Spin conditions in density-matrix bounds: SnC, (8e, 8o)

The bond length is set to 2.02 Å. H is the Coulomb Hamiltonian of 8 electrons in the 8 natural orbitals of a CASSCF/def2-TZVP (core potential on Sn) solution, averaged equally over ³B₁ and ¹A₁, with 10 inner orbitals (5 a₁, 1 a₂, 2 b₁, 2 b₂) kept full. This finite model is defined by its integrals in double precision, and its lower bounds say nothing about the continuum.

Orbitals (C2v labels; main atomic weights):
1 (a₁): σ; Sn 5s 44%, C 2s 42%
2 (a₁): σ*; Sn 5s 40%, C 2s 36%
3 (b₂): π; C 2p 54%, Sn 5p 45%
4 (b₁): π; C 2p 61%, Sn 5p 38%
5 (a₁): σ; C 2p 66%, Sn 5p 19%
6 (b₂): π*; Sn 5p 53%, C 2p 46%
7 (b₁): π*; Sn 5p 60%, C 2p 38%
8 (a₁): σ*; Sn 5p 52%, C 2p 21%

The determinant Φ with occupations |22211000⟩ and unpaired spins up lies at −251.0321 hartree. E is H's lowest triplet eigenvalue, in millihartree (mEh) from there, and −E will be called the correlation energy. How much does each way of imposing the spin tighten the lower bound, and can the bounds order the triplet and the singlet of this H?

Energy bounds are rounded outwards (lower ones down, upper ones up). The gaps and percentages that follow come from the printed numbers.

⟨H⟩ is linear in the one- and two-electron density matrices (the moments), so its minimum under conditions that every state obeys is a lower bound, here certified in interval arithmetic. The minimizing moments are called the optimum. With annihilators a, occupations n = a†a and their total N, ⟨B†B⟩ ≥ 0 for any linear combination B of monomials aa (D), a†a† (Q) or a†a (G). For aaa (T1) or a†aa (T2), the three-electron terms cancel in ⟨B†B + BB†⟩ ≥ 0. T2′ is ⟨B†B + CC†⟩ ≥ 0, where C is of type a†aa and B adds single annihilators to it.

Full CI (592 ³B₁ functions) gives a state Ψ with the leading weights |22211000⟩ 0.825, |22011200⟩ 0.040, |22111100⟩ 0.025, |22101110⟩ 0.021, |21202010⟩ 0.012, |21212000⟩ 0.011 and occupations 1.978, 1.924, 1.832, 0.958, 1.030, 0.174, 0.072, 0.032. Another triplet lies only about 2.3 mEh higher, so an optimum may resemble a mixture of states more than Ψ. Ψ proves E ≤ −119.13 and is numerically exact, so a lower bound's gap to that is its own slack. The lowest singlet (¹A₁, led by |22220000⟩ 0.730, |22020200⟩ 0.032) is at most −94.43, the lowest quintet (⁵B₁, led by |22111100⟩ 0.902, |21102110⟩ 0.025) is at most −42.9 and the lowest septet (⁷A₁, led by |21111110⟩ 0.955, |11112110⟩ 0.013) is at most 92.5.

With only ⟨X(N − 8)⟩ = 0, for X = 1 or a†a, every spin is admitted. ⟨X(S_z − 1)⟩ = 0 admits every S ≥ 1. ⟨S²⟩ = 2 on spin-averaged moments admits mixtures, such as 2/3 singlet and 1/3 quintet (2/3×0 + 1/3×6 = 2). Those trial states give 2/3×(−94.43) + 1/3×(−42.9) ≈ −77.3, which is above E, so this mixture does no harm. One can also fix ⟨S²⟩ together with any S_z of the triplet. In the top component, S_z = 1, which is Ψ's and has 5 ↑ and 3 ↓ electrons, ⟨S₋S₊⟩ = 2 − 1×2 = 0, so ⟨XS₊⟩ = 0 as well.

Lower bounds on E, with gaps over the correlation energy (– was not run):
imposed | moments | DQG | DQG+T1 | DQG+T1+T2′ | seconds | ⟨S²⟩ at DQG
no spin | 352 | −177.3 (49%) | −154.8 (30%) | −127.87 (7.3%) | 0.2/0.4/2.4 | 1.76
S², averaged | 352 | −176.9 (48%) | −153.3 (29%) | −126.82 (6.5%) | 0.2/0.4/1.5 | 2.00
S_z = 1 alone | 876 | −151.3 (27%) | −135.80 (14%) | – | 0.8/1.4 | 2.33
S², S_z = 0 | 876 | −176.3 (48%) | −151.1 (27%) | – | 0.7/1.3 | 2.00
S², S_z = 1, S₊ | 876 | −148.3 (24%) | −134.94 (13%) | −122.01 (2.4%) | 0.8/1.5/10 | 2.00

The top component closes 50% of the averaged DQG gap.

With S_z = 1 alone, the DQG optimum breaks ⟨XS₊⟩ = 0 for X = a†₄↓a₄↑.
term of XS₊ | Ψ | that optimum
a†₁↑a†₄↓a₄↑a₁↓ | 0.000 | −0.005
a†₂↑a†₄↓a₄↑a₂↓ | 0.001 | −0.001
a†₃↑a†₄↓a₄↑a₃↓ | −0.006 | 0.044
n₄↓ − n₄↑n₄↓ | 0.005 | 0.053
a†₄↓a†₅↑a₅↓a₄↑ | 0.005 | 0.032
a†₄↓a†₆↑a₆↓a₄↑ | −0.005 | 0.002
a†₄↓a†₇↑a₇↓a₄↑ | 0.000 | −0.004
a†₄↓a†₈↑a₈↓a₄↑ | 0.000 | 0.001
sum | 0.000 | 0.122

Even in the top component, the DQG optimum violates T1, for example on orbitals 3 [π] and 6 [π*]. For B = a₆↑a₃↓a₃↑ (braces are anticommutators), {B†, B} = n₃↑n₃↓n₆↑ + (1−n₃↑)(1−n₃↓)(1−n₆↑) = 1 − n₃↑ − n₃↓ − n₆↑ + n₃↑n₃↓ + n₃↑n₆↑ + n₃↓n₆↑ has the mean 0.004 in Ψ, but −0.023 in that optimum. Alone, this inequality gains next to nothing.

There too, the DQG optimum violates T2, for example on orbitals 3, 4 [π] and 6, 7 [π*]. Take B₁ = a†₄↑a₃↓a₃↑ and B₂ = a†₇↑a₆↑a₃↓.
rounded mean of | Ψ | DQG
{B₁†, B₁} = n₃↑n₃↓(1−n₄↑) + (1−n₃↑)(1−n₃↓)n₄↑ = n₄↑ + n₃↑n₃↓ − n₃↑n₄↑ − n₃↓n₄↑ | 0.066 | 0.054
{B₂†, B₂} = n₃↓n₆↑(1−n₇↑) + (1−n₃↓)(1−n₆↑)n₇↑ | 0.035 | 0.015
{B₁†, B₂} = −[n₃↓ + (1−n₃↓)]a†₃↑a†₇↑a₆↑a₄↑ = −a†₃↑a†₇↑a₆↑a₄↑ | −0.044 | −0.056
In the last column the cross term's size exceeds the Cauchy–Schwarz limit √(0.054×0.015) = 0.028. For B = B₁ + B₂, ⟨B†B + BB†⟩ = 0.054 + 0.015 − 2×0.056 = −0.043, against 0.013 in Ψ. Alone, this 2×2 block gains next to nothing.

With averaged moments, the DQG optimum violates T1, for example on orbitals 4 [π] and 7 [π*]. For B = a₇↑a₄↓a₄↑, {B†, B} = n₄↑n₄↓n₇↑ + (1−n₄↑)(1−n₄↓)(1−n₇↑) = 1 − n₄↑ − n₄↓ − n₇↑ + n₄↑n₄↓ + n₄↑n₇↑ + n₄↓n₇↑ has the mean 0.029 in the averaged Ψ, but −0.046 in that optimum.

The singlet is bounded with averaged moments and ⟨S²⟩ = 0. With the top component's bounds and the two trial energies, that encloses its height above the triplet.
conditions | singlet ≥ | at least | at most
DQG | −146.7 | −146.7 − (−119.13) = −27.57 | −94.43 − (−148.3) = 53.87
DQG+T1 | −125.0 | −125.0 − (−119.13) = −5.87 | −94.43 − (−134.94) = 40.51
DQG+T1+T2′ | −99.53 | −99.53 − (−119.13) = 19.60 | −94.43 − (−122.01) = 27.58
DQG+T1+T2′ proves that the triplet is the lower of the two in these orbitals, and the last rung pins the splitting to a width of 7.98, or 32% of the trial energies' difference.